⁸⁶Tc in the p1/2–g9/2 shell model with a Gaussian force, spin 0

⁸⁶Tc is modelled as five protons and five neutrons outside an inert ⁷⁶Sr core, in the finite basis of the orbits 1p1/2 and 0g9/2 at ε = 0 and 0.9 MeV. They interact only through the force v exp(−r₁₂²/(0.6 b)²), for oscillator orbitals of length b, with v = −60, −60, 12 and 12 MeV in triplet-even, singlet-even, triplet-odd and singlet-odd states. Bound E, the lowest of the 384 levels with spin I = 0 and either parity.

Bounds are rounded outwards (lower ones down, upper ones up). Gaps come from the printed numbers.

Diagonal elements of the interaction V, in MeV:
p1/2–p1/2, J = 0, 1: −0.59, −0.82
p1/2–g9/2, J = 4, 5: −0.63, −0.38 (T = 0) and 0.04, −0.30 (T = 1)
g9/2–g9/2, J = 0…9: −1.45, −0.73, −0.39, −0.40, −0.20, −0.34, −0.13, −0.43, −0.08, −0.99
Between J = 0 pairs in p1/2, g9/2, V ≈ [−0.59, −0.52; −0.52, −1.45].

Average over all determinants of protons (p1/2)² (g9/2)³, neutrons (p1/2)² (g9/2)³. Pair counts times means of the unrounded V, isospin 0 then 1, are 3·(−0.8177) + 3·(−0.5946) for p1/2–p1/2, 6·(−0.4939) + 18·(−0.1425) for p1/2–g9/2 and 4.95·(−0.6163) + 10.05·(−0.1823) for g9/2–g9/2. With Σε = 5.4, this centroid, taken without regard to spin, is −9.25.

H is the sum over 45 pairs of V + (ε₁ + ε₂)/9, whose lowest eigenvalues, with their (J, T), are at least −1.538 (0⁺, 1), −0.990 (1⁺, 0), −0.791 (9⁺, 0) and −0.535 (4⁻, 0). So E ≥ 45·(−1.538) ≥ −69.21. By Yang's bound one pair state holds at most 10·16/(2·24) = 10/3 pairs, so filling the multiplets gives E ≥ 10·(−1.538) + 10·(−0.990) + 25·(−0.791) ≥ −45.06.

Minimizing ⟨H⟩ over two-body density matrices that obey necessary conditions gives a lower bound. Coupled to good angular momentum, the matrix has 18 entries, with ⟨I²⟩ = 0. D, Q and G require ⟨O†O⟩ ≥ 0 for O = aa, a†a† and a†a, and T1 and T2 require ⟨O†O + OO†⟩ ≥ 0 for a†a†a† and a†a†a, in blocks labelled by the rank, parity and isospin of O. Where a row's optimum clearly violates a block not yet imposed, one is named.
conditions | blocks, largest size | E ≥ | gap | violated eigenvalue | time
D | 14, 2 | −55.67 | 1021% | G(1⁺, 0): −4.8 | 7 ms
DQ | 28, 2 | −55.57 | 1019% | G(1⁺, 0): −4.0 | 20 ms
DG | 38, 2 | −15.58 | 53% | Q(1⁺, 0): −0.13 | 30 ms
DQG | 52, 2 | −15.57 | 53% | T2(5/2⁺, 1/2): −0.19 | 30 ms
+T1 | 93, 5 | −15.57 | 53% | T2(5/2⁺, 1/2): −0.19 | 60 ms
+T2 | 140, 16 | −14.31 | 22% | – | 0.1 s
From above, diagonalization in the better parity sector (18,472 states, 0.7 s) gives −13.39. So −14.31 ≤ E ≤ −13.39 MeV, with the lower bound from the +T2 row, whose own certificate isn't printed. Gaps to that upper bound are shares of 4.14 MeV, the trial state's gain below the centroid.

In the trial state, the DQG certificate's squares make up its gap of 2.18 MeV (G 81%, D 19%, Q under 1%). Of its 24 G blocks, these matter most. Listed, from unrounded values, are the lowest eigenvalue at the DQ optimum, the MeV lost if the block is dropped, its squares' value in the trial state, and the main transitions in its leading square (where that is well determined).
block | eigenvalue | loss | value | transitions
(0⁺, 1) | −0.76 | 10 | 0.76 | 85% g9/2→g9/2, 15% p1/2→p1/2
(1⁺, 1) | −1.66 | 2.9 | 0.69 | 79% g9/2→g9/2, 21% p1/2→p1/2
(5⁻, 0) | −2.42 | 1.1 | 0.10 | 85% g9/2→p1/2, 15% p1/2→g9/2
(1⁺, 0) | −4.00 | 0.94 | 0.01 | –
(3⁺, 0) | −0.91 | 0.68 | 0.03 | 100% g9/2→g9/2
(7⁺, 0) | −1.42 | 0.39 | 0.11 | 100% g9/2→g9/2
(5⁺, 0) | −1.35 | 0.39 | 0.05 | 100% g9/2→g9/2

The orbits' occupations (uncertified), and the number of pairs in the fullest J = 0 isotriplet:
optimum | p1/2 | g9/2 | pairs
DQ | 2.00 | 8.00 | 27.27
DQG | 3.21 | 6.79 | 3.36
+T1 | 3.21 | 6.79 | 3.36
+T2 | 3.66 | 6.34 | 3.41
diagonalization | 3.65 | 6.35 | 3.37

The lowest level of each of these spins, with the same H, has these two lower bounds and upper bound:
I | DQG | +T2 | E ≤
0 | −15.57 | −14.31 | −13.39
1 | −15.57 | −14.39 | −12.34
2 | −15.56 | −14.38 | −12.54
3 | −15.56 | −14.34 | −12.25
4 | −15.55 | −14.29 | −12.07
5 | −15.55 | −14.23 | −12.31
6 | −15.54 | −14.15 | −11.97
These figures can't order I = 1, 2, 3, 4, 5 or 6 against I = 0.